Two-electron density-matrix bounds for quintet CrH₂ with H1–Cr–H2 at 135°, (8e, 8o)

The model geometry, chosen for the quintet, is C2v, with these bond lengths in Å: each Cr–H 1.63. Angle: H1–Cr–H2 109°. From there the angle H1–Cr–H2 is set to 135°. H is the Coulomb Hamiltonian of 8 electrons in the 8 natural orbitals of a ⁵B₂ CASSCF/cc-pVDZ solution, with 9 inner orbitals (5 a₁, 2 b₁, 2 b₂) kept full. This finite model is defined by its integrals in double precision, and its lower bounds say nothing about the continuum.

Orbitals (C2v labels; main atomic weights; outer means beyond the valence shells):
1 (a₁): σ(Cr–H); H 1s 70%, Cr 4s 21%
2 (b₂): σ(Cr–H); H 1s 86%, Cr 3d 10%
3 (a₁), 4 (b₁), 5 (a₂), 6 (a₁): Cr 3d
7 (a₁): σ*(Cr–H); Cr 4s 63%, H 1s 27%
8 (b₂): partly outer

The determinant Φ with occupations |22111100⟩ and unpaired spins up lies at −1044.4323 hartree. E is H's lowest quintet eigenvalue, in millihartree (mEh) from there, and −E will be called the correlation energy. How closely does each positivity condition bound E, and what does it forbid?

Energy bounds are rounded outwards (lower ones down, upper ones up). The gaps and percentages that follow come from the printed numbers, and are rounded down where marked ≥.

⟨H⟩ is linear in the one- and two-electron density matrices (the moments), so its minimum under conditions that every state obeys is a lower bound, here certified in interval arithmetic. The minimizing moments are called the optimum. With annihilators a, occupations n = a†a and their total N, ⟨B†B⟩ ≥ 0 for any linear combination B of monomials aa (D), a†a† (Q) or a†a (G). For aaa (T1) or a†aa (T2), the three-electron terms cancel in ⟨B†B + BB†⟩ ≥ 0. With S_z = S = 2, the sum rules are ⟨X(N↑ − 6)⟩ = ⟨X(N↓ − 2)⟩ = ⟨XS₊⟩ = 0 for X = 1 or a†a. They fix 15 ↑↑, 12 ↑↓ and 1 ↓↓ electron pairs, and 1, 12 and 15 hole pairs. The 840 distinct moments fill blocks of these sizes.
operators | A₁ | A₂ | B₁ | B₂
D, Q, ΔS_z = 0 | 22 | 12 | 12 | 18
D, Q, ΔS_z = ±1 | 7 | 6 | 6 | 9
G, ΔS_z = 0 | 44 | 24 | 24 | 36
G, ΔS_z = ±1 | 22 | 12 | 12 | 18
T1, ΔS_z = ±1/2 | 58 | 52 | 52 | 62
T1, ΔS_z = ±3/2 | 10 | 15 | 15 | 16
T2, ΔS_z = ±1/2 | 206 | 164 | 164 | 202
T2, ΔS_z = ±3/2 | 58 | 52 | 52 | 62

H couples Φ by V = 122 mEh to a function with occupations |11111111⟩ that lies Δ = 1501 above it, so those two alone reach about Δ/2 − √(V² + Δ²/4) = −9.9. Full CI (180 ⁵B₂ functions) gives a state Ψ with the leading weights |22111100⟩ 0.964, |11111111⟩ 0.011, |12111110⟩ 0.0075, |20111120⟩ 0.0058, |02111120⟩ 0.0036, |21111101⟩ 0.0030 and occupations 1.971, 1.967, 1.000, 1.000, 1.000, 1.000, 0.039, 0.023. Ψ proves E ≤ −33.7892 and is numerically exact, so a lower bound's gap to that is its own slack. Among cheaper upper bounds, CISD (77 functions) gives −33.22 and CISDT (153 functions) gives −33.47, with excitations counted by orbital occupations.

In the ladder, Pauli caps each spin orbital at one electron. An eigenvalue is the least value of a condition's mean square over B with coefficients of norm 1, and the last column has those below −10⁻⁵ of the next two conditions, at each optimum.
conditions | E ≥ | gap | gap over −E | seconds | eigenvalues
D | −2517 | 2483.2108 | 7349% | 0.3 | Q −2.4, G −12
D+Pauli | −1903 | 1869.2108 | 5532% | 0.3 | Q −1.0, G −4.9
DQ | −67.9 | 34.1108 | 101% | 0.4 | G −0.42, T1 −0.17
DG | −34.776 | 0.9868 | 2.9% | 0.5 | Q −0.0050, T1 −0.0051
DQG | −34.481 | 0.6918 | 2.0% | 0.5 | T1 −0.0015, T2 −0.0026
DQG+T1 | −33.9028 | 0.1136 | 0.34% | 1.2 | T2 −0.00032
DQG+T2 | −33.7935 | 0.0043 | 0.013% | 9.5 | –
DQG+T1+T2 | −33.7932 | 0.0040 | 0.012% | 10 | –

D alone lets orbital 4 [Cr 3d] hold 3.41 electrons, and Pauli closes 25% of the D gap.

The D+Pauli optimum violates Q, for example on orbitals 4, 5 [Cr 3d]. For B = a†₄↑a†₅↑, B†B = (1−n₄↑)(1−n₅↑) = 1 − n₄↑ − n₅↑ + n₄↑n₅↑ has the rounded mean 0.000 in Ψ, but −0.999 in that optimum. In all, Q closes 98% of the D+Pauli gap. Imposing this inequality alone gives E ≥ −1870, or 1.8% of the gain from Q. All of Q on these 2 orbitals gives E ≥ −1865, or 2.1% of that gain.

The DQ optimum violates G, for example on orbitals 2 [σ(Cr–H)] and 4 [Cr 3d]. For B = a†₄↑a₂↓, B†B = n₂↓(1−n₄↑) = n₂↓ − n₂↓n₄↑ has the rounded mean 0.000 in Ψ, but −0.132 in that optimum. In all, G closes 98% of the DQ gap. Imposing this inequality alone gives E ≥ −67.5, or 1.2% of the gain from G. All of G on these 2 orbitals gives E ≥ −67.4, or 1.5% of that gain.

The DG optimum violates Q, for example on orbitals 1, 2 [σ(Cr–H)], 7 [σ*(Cr–H)] and 8 [partly outer]. Take B₁ = a†₂↑a†₈↑ and B₂ = a†₁↑a†₇↑.
rounded mean of | Ψ | DG
B₁†B₁ = (1−n₂↑)(1−n₈↑) = 1 − n₂↑ − n₈↑ + n₂↑n₈↑ | 0.0086 | 0.0062
B₂†B₂ = (1−n₁↑)(1−n₇↑) = 1 − n₁↑ − n₇↑ + n₁↑n₇↑ | 0.0035 | 0.0021
B₁†B₂ = a₈↑a₂↑a†₁↑a†₇↑ = a†₁↑a†₇↑a₈↑a₂↑ | 0.0055 | 0.0053
For B = B₁ − B₂, the last column gives ⟨B†B⟩ = 0.0062 + 0.0021 − 2×0.0053 = −0.0023, against 0.0011 in Ψ. In all, Q closes 30% of the DG gap. Imposing this 2×2 block alone gives E ≥ −34.760, or 5.4% of the gain from Q. All of Q on these 4 orbitals gives E ≥ −34.665, or 38% of that gain.

The DQG optimum violates T1, for example on orbitals 1, 2 [σ(Cr–H)] and 7 [σ*(Cr–H)]. Take B₁ = a₂↑a₁↓a₁↑ and B₂ = a₇↓a₂↑a₁↑ (braces are anticommutators).
rounded mean of | Ψ | DQG
{B₁†, B₁} = n₁↑n₁↓n₂↑ + (1−n₁↑)(1−n₁↓)(1−n₂↑) = 1 − n₁↑ − n₁↓ − n₂↑ + n₁↑n₁↓ + n₁↑n₂↑ + n₁↓n₂↑ | 0.9663 | 0.9661
{B₂†, B₂} = n₁↑n₂↑n₇↓ + (1−n₁↑)(1−n₂↑)(1−n₇↓) | 0.0024 | 0.0016
{B₁†, B₂} = −[n₁↑n₂↑ − (1−n₁↑)(1−n₂↑)]a†₁↓a₇↓ = (1 − n₁↑ − n₂↑)a†₁↓a₇↓ | −0.0476 | −0.0492
In the last column the cross term's size exceeds the Cauchy–Schwarz limit √(0.9661×0.0016) = 0.0393. For B = B₁ + 15B₂, ⟨B†B + BB†⟩ = 0.9661 + 225×0.0016 − 30×0.0492 = −0.1499, against 0.0783 in Ψ. In all, T1 closes 84% of the DQG gap. Imposing this 2×2 block alone gives E ≥ −34.464, or 2.9% of the gain from T1. All of T1 on these 3 orbitals gives E ≥ −34.451, or 5.2% of that gain.

The DQG optimum violates T2, for example on orbitals 2 [σ(Cr–H)] and 4 [Cr 3d]. For B = a†₂↑a₄↓a₄↑, {B†, B} = (1−n₂↑)n₄↑n₄↓ + n₂↑(1−n₄↑)(1−n₄↓) = n₂↑ − n₂↑n₄↑ − n₂↑n₄↓ + n₄↑n₄↓ has the rounded mean 0.0000 in Ψ, but −0.0002 in that optimum. In all, T2 closes 99.4% of the DQG gap. Imposing this inequality alone gives E ≥ −34.474, or 1.0% of the gain from T2. All of T2 on these 2 orbitals gives E ≥ −34.474, or 1.0% of that gain.

The DQG+T1 optimum violates T2, for example on orbitals 4, 5 [Cr 3d]. For B = a†₅↑a₄↓a₄↑, {B†, B} = n₄↑n₄↓(1−n₅↑) + (1−n₄↑)(1−n₄↓)n₅↑ = n₅↑ + n₄↑n₄↓ − n₄↑n₅↑ − n₄↓n₅↑ has the mean 0.000008 in Ψ, but −0.000019 in that optimum. In all, T2 closes 96% of the DQG+T1 gap. Imposing this inequality alone gives E ≥ −33.9023, or 0.5% of the gain from T2. All of T2 on these 2 orbitals gives E ≥ −33.9015, or 1.2% of that gain.

The optima's moments, here and above, are uncertified. In this selection, n with no arrow counts both spins, and S is an orbital's spin.
rounded mean of | Ψ | DQG+T1+T2 | DQG+T1 | DQG | DQ
n₁ | 1.971 | 1.971 | 1.971 | 1.970 | 1.660
n₂ | 1.967 | 1.967 | 1.967 | 1.966 | 1.685
n₃ | 1.000 | 1.000 | 1.000 | 1.000 | 1.017
n₄, n₅ | 1.000 | 1.000 | 1.000 | 1.000 | 1.000
n₆ | 1.000 | 1.000 | 1.000 | 1.000 | 1.071
n₇ | 0.039 | 0.039 | 0.039 | 0.039 | 0.332
n₈ | 0.023 | 0.023 | 0.023 | 0.024 | 0.235
a†₇↑a†₇↓a₂↓a₂↑ | −0.075 | −0.075 | −0.075 | −0.077 | −0.058
a†₇↑a†₇↓a₁↓a₁↑ | −0.060 | −0.060 | −0.060 | −0.061 | −0.064
a†₈↑a†₈↓a₂↓a₂↑ | −0.054 | −0.054 | −0.055 | −0.058 | −0.094
S₄·S₅ | 0.250 | 0.250 | 0.250 | 0.250 | 0.220
S₃·S₄ | 0.250 | 0.250 | 0.250 | 0.250 | 0.216

So −33.7932 ≤ E ≤ −33.7892. CISD provably holds at least 33.22/34.481 ≥ 96.3% of the correlation energy by DQG, and 33.22/33.7932 ≥ 98.3% by DQG+T1+T2.